Heat-bath dynamics of the paths of a 3-state Markov chain

A doubly infinite sequence of the letters a, b, c is a stationary Markov chain, whose transition matrix is [[5,1,0], [3,2,1], [3,1,2]]/6. At rate 1 each site is redrawn given all the others. Bound the generator's gap Δ in equilibrium.

All bounds are rounded outwards (lower ones down, upper ones up). The percentage width comes from the printed bounds, as does the percentage after “at least”, which is rounded down.

Minus the generator is H = Σhᵢ, with projectors hᵢ = 1 − (conditional average over site i). In each context, with a dot for that site, the odds of a:b:c are
25:3:0 in a·a
5:2:0 in a·b
5:2:1 in b·a
3:4:1 in b·b
0:1:1 in b·c
5:1:2 in c·a
3:2:2 in c·b
0:1:4 in c·c
Elsewhere its value is forced.
The moves connect all fillings of 2 or more sites, so only constants are invariant.

Path coupling gives Δ ≥ κ if a one-site difference between two copies always heals faster, by κ, than it spreads. The same update rule extends to forbidden configurations, so the copies may pass through those. The difference heals at rate 1, and spreads at the total variation by which it shifts a neighbour's law. When the site beyond is a, b, c, that is:
difference | left | right | worst total
a/b | 5/28, 1/4, 11/56 | 15/56, 19/56, 1/2 | 3/4
a/c | 25/28, 5/8, 5/8 | 15/56, 2/7, 4/5 | 237/140
b/c | 5/7, 3/8, 18/35 | 1/8, 3/14, 3/10 | 71/70
So κ = 1 − 237/140 = −97/140, which fails.

H² is H plus anticommutators, and only nearby ones can be negative. They obey {hᵢ,hⱼ} ≥ −c(hᵢ + hⱼ), with c the largest canonical correlation below 1 between the two sites, given the rest. The leading cases, one for each nonzero value:
context | joint weights | c²
a··a | [[125,15,0], [15,6,3], [0,0,0]] | 0.137
a··b | [[25,10,0], [3,4,1], [0,0,0]] | 0.150
a··c | [[0,5,0], [0,2,2], [0,0,0]] | 10²/(5·4·7·2) = 5/14
b··a | [[25,3,0], [10,4,2], [5,1,2]] | 14336x² − 2304x + 45 = 0, x = (36 + 3√74)/448
b··b | [[15,6,0], [6,8,2], [3,2,2]] | 1568x² − 301x + 9 = 0, x = (43 + √697)/448
b··c | [[0,3,0], [0,4,4], [0,1,4]] | 3/10
c··a | [[25,3,0], [5,2,1], [10,2,4]] | 15680x² − 2673x + 45 = 0, x = 0.152
c··b | [[15,6,0], [3,4,1], [6,4,4]] | 109760x² − 22057x + 576 = 0, x = 0.170
c··c | [[0,3,0], [0,2,2], [0,2,8]] | 129/350
So c ≤ 0.608: H² ≥ (1 − 2c)H has coefficient −0.216 and fails.

The transfer matrix on a, b, c is [[5,1,0], [3,2,1], [3,1,2]]/6. From (6x − 1)(3x − 1)(x − 1) = 0 its top eigenvalue is 1, with left vector (15, 4, 1) and right (1, 1, 1). So P(aa) = 5/8, P(ab) = 1/8, P(ba) = 1/10, P(bb) = 1/15, P(bc) = 1/30, P(ca) = 1/40, P(cb) = 1/120, P(cc) = 1/60.

Upper bounds. A test function Σₓe^(ikx)uₓ gives Δ ≤ f/S, its Dirichlet form over its variance, per site. Below, [w] is 1 where the string w occurs and 0 elsewhere. For u = [a] − [c] at k = 0, f sums probability × rate × |change|² over one direction of each move that contributes: (c→a)a 1/40 × 5/8 × 4; a(b→a)a 1/16 × 25/28 × 1; a(b→a)b 1/24 × 5/7 × 1; b(b→a)a 1/30 × 5/8 × 1; b(b→a)b 1/45 × 3/8 × 1; b(c→a)b 1/180 × 3/8 × 4; b(c→b)a 1/60 × 1/4 × 1; b(c→b)b 1/180 × 1/2 × 1; b(c→b)c 1/90 × 1/2 × 1; c(b→a)a 1/240 × 5/8 × 1; c(b→a)b 1/360 × 3/7 × 1; c(c→a)b 1/360 × 3/7 × 4; c(c→b)a 1/120 × 1/8 × 1; c(c→b)b 1/360 × 2/7 × 1; c(c→b)c 1/180 × 1/5 × 1. S is the Fourier sum of the covariances at all distances. The best few distinct bounds from each length of string, with k the best multiple of π/2 or π/3 for each u:
u | mean | covariance at distance 0, 1, … | k | S | f | Δ ≤
[a] | 3/4 | 3/16, 1/16, 1/48 | 0 | 3/8 | 0.1374 | 0.367
[c] | 1/20 | 19/400, 17/1200, 1/225 | 0 | 89/1000 | 577/16800 | 0.386
[a] − [b] | 11/20 | 259/400, 197/1200, 83/1800 | 0 | 1109/1000 | 4271/8400 | 0.459
[a] − [c] | 7/10 | 31/100, 19/150, 83/1800 | 0 | 88/125 | 0.2096 | 0.298
[aa] | 5/8 | 15/64, 25/192, 25/576 | 0 | 5/8 | 785/2688 | 157/336
[cc] | 1/60 | 59/3600, 19/3600, 17/10800 | 0 | 71/2250 | 919/50400 | 0.578
[aaa] | 25/48 | 575/2304, 125/768, 625/6912 | 0 | 325/384 | 2525/5376 | 101/182
[ccc] | 1/180 | 179/32400, 59/32400, 19/32400 | 0 | 293/27000 | 0.00818 | 0.754
Optimizing u on 2, 3, 4, 5, 6 sites (5, 13, 34, 89, 233 parameters, 0.3 s) gives Δ ≤ 0.2873, 0.2838, 0.2827, 0.2824, 0.2823 at k = 0.

Lower bounds. Let εₘ be the least nonzero level of m consecutive terms with the worst fixed boundary. Terms more than 1 apart commute, so their products are ≥ 0, and ‖h‖ ≤ 1. Squaring the block and adding its translates, as Knabe did, then gives Δ ≥ (mεₘ − 1)/(m − 1). Gosset and Mozgunov's weights j(m + 1 − j) on the terms give (28/27)(ε₆ − 3/28) at m = 6. A semidefinite program also finds a γ for which H² − γH splits into positive m-term pieces and positive distant products, so Δ ≥ γ.
m | largest matrix | εₘ ≥ | that boundary | Knabe | Gosset–Mozgunov | unknowns in the program | γ | seconds
2 | 8 | 0.3928 | c…c | none | none | 16 | 0.148 | 0.04
3 | 21 | 0.2667 | c…c | none | none | 155 | 0.231 | 0.08
4 | 55 | 0.2340 | c…c | none | 0.0404 | 1180 | 0.267 | 0.8
5 | 144 | 0.2273 | c…c | 0.0341 | 0.0923 | 8394 | 0.2783 | 88
6 | 377 | 0.2279 | c…c | 0.0734 | 0.125 | – | not run | 0.3

So 0.2783 ≤ Δ ≤ 0.2823, a width of 1.4% of the upper bound. The level ε₆ ≤ 0.2280, with 2, 7, 17, 28, 32, 14% of its energy on successive terms, lies at least 18% below Δ: the ends put it inside the bulk gap.